Two strictly correlated electrons in a dome-shaped dot with a dome-shaped core

In the continuous plane, two electrons have a density ρ that is the sum of a part ∝ (1 − r²/4) for r < 2, holding 1, and a part ∝ √(1 − r²/16) for r < 4, holding 1. Pairs at distance d repel with w = 1/d. V is the least mean repulsion of any plan, a joint distribution of the two positions with density ρ.

Bounds on the repulsion are rounded outwards (lower ones down, upper ones up). Gaps come from the printed numbers.

The distance is at most r₁ + r₂, with equality on opposite sides of the centre. Its mean is therefore at most ∫rρ ≈ 1·(16/15) + 1·2.356 ≈ 3.423, and as w is falling and convex, V ≥ w(∫rρ) ≥ 0.292. Placing the second electron at −r₁ gives V ≤ ∫ρ/(4r) ≤ 0.481. Convexity also makes it best to match small radii with large ones, since swapping partners brings two distances closer together whenever one pair has both larger radii. With N(r) the mean number within r, the optimal plan has N(r₁) = t and N(r₂) = 2 − t, for t uniform in (0, 1). The two radii meet at r = 1.49.

To bound its energy, cut t into K equal slices. Since w is convex, a pair's mean repulsion in a slice is at least w at its mean distance (Jensen), and at most the chord of w there, drawn across all distances that the positions' ranges allow (w at the least, if they are unbounded). For K = 5, with the chords from unrounded radii:
t | inner radius | outer radius | mean distance | repulsion ≥ | ≤
0 to 0.2 | 0 to 0.592 | 3.24 to 4.00 | 0.3913 + 3.560 | 0.2530 | 0.2608
0.2 to 0.4 | 0.592 to 0.855 | 2.70 to 3.24 | 0.7294 + 2.972 | 0.2701 | 0.2734
0.4 to 0.6 | 0.855 to 1.07 | 2.15 to 2.70 | 0.967 + 2.43 | 0.2943 | 0.2982
0.6 to 0.8 | 1.07 to 1.28 | 1.73 to 2.15 | 1.177 + 1.902 | 0.3247 | 0.3281
0.8 to 1 | 1.28 to 1.49 | 1.49 to 1.73 | 1.382 + 1.602 | 0.3351 | 0.3371

Averaging over the slices, with the last upper bound standing for V in gap/V:
K | V ≥ | V ≤ | gap/V | time
1 | 0.292 | 0.436 | 49% | <0.01 s
2 | 0.2949 | 0.3215 | 9.0% | <0.01 s
5 | 0.29544 | 0.29952 | 1.4% | 0.01 s
20 | 0.295588 | 0.295849 | 0.088% | 0.03 s
100 | 0.2955959 | 0.2956070 | 0.0038% | 0.1 s
500 | 0.29559624 | 0.29559677 | 0.00018% | 0.7 s

The dual certificate is the Kantorovich potential u, with u′(r) = w′(r + f), where f is the partner's radius, and u(∞) = 0. Then u(r₁) + u(r₂) − w(d) is greatest on the plan, where it equals 0.577, so V = ∫ρu − 0.577. Uncertified values:
r | N(r) | f | w(r + f) | u(r) | u(f)
0.13 | 0.010 | 3.91 | 0.248 | 0.569 | 0.256
0.29 | 0.049 | 3.72 | 0.249 | 0.559 | 0.267
0.51 | 0.150 | 3.388 | 0.257 | 0.545 | 0.288
0.73 | 0.298 | 2.98 | 0.270 | 0.530 | 0.317
0.91 | 0.448 | 2.58 | 0.287 | 0.516 | 0.348
1.1 | 0.625 | 2.075 | 0.315 | 0.499 | 0.393
1.2 | 0.722 | 1.84 | 0.329 | 0.489 | 0.417
1.4 | 0.918 | 1.58 | 0.336 | 0.467 | 0.446
1.5 | 1.012 | 1.474 | 0.336 | 0.455 | 0.458
1.9 | 1.309 | 1.17 | 0.326 | 0.411 | 0.492
2.7 | 1.598 | 0.857 | 0.281 | 0.338 | 0.521
3.4 | 1.854 | 0.503 | 0.256 | 0.288 | 0.546